Enclosing the natural occupation numbers of pyridine-2-thione

Pyridine-2-thione, C₅H₅NS, is the planar ring NH–C(S)–CH–CH–CH–CH, numbered 1 to 6 in that order, with S7 on C2. The ring atoms lie on a circle in the yz plane, with z pointing from its centre to N1 and numbers increasing from +z towards +y, and outside bonds are radial. It has N1–C2 = 1.38, C2–C3 = 1.44, C3–C4 = 1.37, C4–C5 = 1.43, C5–C6 = 1.37, C6–N1 = 1.36, C2–S7 = 1.68, N–H = 1.01 and C–H = 1.09 Å. Ĥ is the Coulomb Hamiltonian of 8 π electrons (50 more are frozen) in 7 orbitals: π₁² π₂² π₃² π₄² of Hartree–Fock (RHF) in cc-pVDZ, and the 3 virtual π combinations closest to the STO-3G space. Its rounded integrals define a finite-basis problem, not the continuum one. Energies are in mEh, with totals counted from E(RHF) = −644.241 Eh. The Fock levels are π₁ −603 (49% on N1), π₂ −434 (36% on C4), π₃ −408 (24% on C2), π₄ −279 (57% on S7), π₅ 156 (32% on C4), π₆ 214 and π₇ 401 (24% on C4). Percentages are uncertified weights of orbitals on atoms and, below, of vectors in excitations i → a of the RHF determinant (only the largest are listed).

ψ is the lowest of 490 ¹A′ states (in Cs), and n₁ ≥ … ≥ n₇ are the eigenvalues of its spin-summed one-electron density matrix. Given sharp floors L under its energy and β under the next level, bound them from the energies E and occupations of trial states φ: configuration interaction truncated by excitation rank. Bounds are rounded outwards. Widths are taken from the printed bounds; other table entries, intermediate steps and diagnostics use unrounded values.

As an exception, sums of occupations come from their rounded bounds. The margin (±) from Weyl's inequality is rounded up.

The second ¹A′ level (75% π₄ → π₅), rounded down, is β = 153. A verified Cholesky factorization of Ĥ − β plus a rank-one term proves that only ψ lies below it (this step needs the whole matrix, and is not timed below). A converged Temple bound gives L ≈ −61.7944. By Eckart, the angle between φ and ψ has sin²θ ≤ (E − L)/(β − L). Half of any orbital's occupation is a probability, sin²α, and no measurement separates two states by more than their angle, so α moves by at most θ. By min–max this holds for each n_k.

CISD lies 3.3517 above L, so θ ≤ arcsin √(3.3517/214.794) ≈ 0.1253. Its n₅ = 0.0658 has α = 0.1823, so ψ's lies between 2 sin²(0.1823 − θ) and 2 sin²(0.1823 + θ), in [0.006, 0.184]. Its n₄ = 1.9371 has α = 1.3926, so ψ's lies between 2 sin²(1.3926 − θ) and 2 sin²(1.3926 + θ), in [1.821, 1.995]. Weyl's inequality with the trace distance gives only n₅ = 0.0658 ± 0.250, which does not even prove it positive. The last column divides by the uncertified true n₅ = 0.0762.
φ | dimension | ms to find φ | E − L | θ ≤ | true θ (uncertified) | n₄ of φ | of ψ | n₅ of φ | of ψ | width/n₅
RHF | 1 | <0.1 | 61.8 | 0.567 | 0.29 | 2 | [1.424, 2] | 0 | [0, 0.576] | 7.6
CISD | 91 | 1 | 3.35 | 0.126 | 0.053 | 1.9371 | [1.821, 1.995] | 0.0658 | [0.006, 0.184] | 2.3
CISDT | 255 | 5 | 2.40 | 0.107 | 0.041 | 1.9347 | [1.839, 1.989] | 0.0684 | [0.012, 0.166] | 2.0
CISDTQ | 420 | 15 | 0.0366 | 0.0131 | 0.0040 | 1.9272 | [1.917, 1.937] | 0.0761 | [0.066, 0.087] | 0.28
CISDTQ5 | 480 | 21 | 0.0206 | 0.00981 | 0.0028 | 1.9271 | [1.919, 1.935] | 0.0762 | [0.068, 0.084] | 0.21

With CISDTQ5's θ ≤ 0.00981:
occupation | φ's natural orbital | in φ | α | in ψ
n₁ | 70% π₁ | 1.9822 | 1.4764 | [1.9783, 1.9858]
n₂ | 38% π₃ | 1.9798 | 1.4701 | [1.9756, 1.9836]
n₃ | 85% π₂ | 1.9508 | 1.4133 | [1.944, 1.957]
n₄ | 49% π₃ | 1.9271 | 1.3787 | [1.919, 1.935]
n₅ | 56% π₅ | 0.0762 | 0.1964 | [0.068, 0.084]
n₆ | 49% π₆ | 0.0537 | 0.1646 | [0.047, 0.061]
n₇ | 84% π₇ | 0.0302 | 0.1231 | [0.0255, 0.0352]

The weak occupations, from n₅ on, add up to [0.140, 0.181], while 8 less the others gives [0.138, 0.184]. Between 0.02 and 1.98, a common rule for choosing active orbitals, lie n₃ to n₇, and n₁ and n₂ remain undecided. Lowering L by 0.1 would widen n₅ to [0.059, 0.096], by 1 to [0.032, 0.138] and by 10 to [0, 0.317].